A particle in a convex hexagon

The vertices are A(0, 0), B(7, 0), C(9, 1), D(8, 6), E(2, 7) and F(0, 4). Bound the lowest eigenvalue λ of the continuum −∇² with hard walls.

Bounds are rounded outwards (lower ones down, upper ones up), and mean energies are rounded up. Gaps and errors come from the printed bounds.

Each side has a linear function d that vanishes on it, and a point's distance from it is d/|∇d|.

side | function | length | value at (4, 3) | length/distance
AB | d₁ = y | 7 | 3 | 7/3
BC | d₂ = 2y + 7 − x | √5 | 9 | 5/9
CD | d₃ = 46 − 5x − y | √26 | 23 | 26/23
DE | d₄ = 44 − x − 6y | √37 | 22 | 37/22
EF | d₅ = 3x + 8 − 2y | √13 | 14 | 13/14
FA | d₆ = x | 4 | 4 | 1

The area is S = 52.5, the perimeter P = 28.0234, and the last column adds up to Q = 7.6297. As 20d₁ + 3d₄ + d₅ = 140, the inradius is R ≤ 140/(20 + 3√37 + √13) ≤ 3.345. With j = 2.4048255… the first zero of J₀, the classical inequalities for convex regions give:

name | inequality | bound
Hersch | λ ≥ (π/2R)² | 0.2205
Makai | λ ≥ (πP/4S)² | 0.1757
Faber–Krahn | λ ≥ πj²/S | 0.3460
Pólya–Szegő | λ ≤ j²Q/2S | 0.4203
Pólya | λ ≤ (πP/2S)² | 0.7031

Next, |∇ψ|² = (∂yψ)² + (∂xψ)². The longest chords in these directions are 7×(0, 1) (between E and (2, 0)) and 9×(1, 0) (between C and (0, 1)). On a chord t×v, the squared derivative along v costs at least π²/t², so λ ≥ π²(1/49 + 1/81) ≥ 0.3232.

Barta's bound is the infimum of −∇²φ/φ for a positive φ. With φ = d₁ d₃^0.7 d₄^0.7 d₅^0.5 d₆^0.5 that ratio is

5.46/d₃² + 7.77/d₄² + 3.25/d₅² + 0.25/d₆² + 1.4/(d₁d₃) + 8.4/(d₁d₄) + 2/(d₁d₅) − 10.78/(d₃d₄) + 9.1/(d₃d₅) + 3.5/(d₃d₆) − 6.3/(d₄d₅) + 0.7/(d₄d₆) − 1.5/(d₅d₆).

Exact Bernstein coefficients on 15 triangles show it to be at least 0.254. At (4.1, 3.5), where d = (3.5, 9.9, 22, 18.9, 13.3, 4.1), it is 0.2548. This bound is below Faber–Krahn's.

Crouzeix–Raviart elements prove λ₂ ≥ 0.804, so Temple's bound is mean − variance/(0.804 − mean). The trial states are d₁d₂d₃d₄d₅d₆ times a polynomial. The mean energy and variance below belong to the polynomial that is best for Temple, and Rayleigh's upper bound has its own.

degree | terms | mean | variance | Temple | Rayleigh | gap/Rayleigh | time
0 | 1 | 0.3928 | 0.04255 | 0.2893 | 0.3928 | 26% | 6 ms
1 | 3 | 0.3929 | 0.04256 | 0.2893 | 0.3881 | 25% | 8 ms
2 | 6 | 0.3897 | 0.04036 | 0.2922 | 0.3819 | 23% | 10 ms
4 | 15 | 0.3904 | 0.0303 | 0.3171 | 0.3783 | 16% | 20 ms
6 | 28 | 0.3867 | 0.02321 | 0.3310 | 0.3773 | 12% | 30 ms
8 | 45 | 0.3843 | 0.0192 | 0.3385 | 0.37699 | 10% | 40 ms

Lehmann–Goerisch with 741 quintic finite-element functions gives 0.3767075 ≤ λ ≤ 0.3767077. Measured from the latter, Temple's error at degree 8 is about 140 times Rayleigh's. At B, with 153.4°, ψ grows as r^1.17, but these polynomials as r².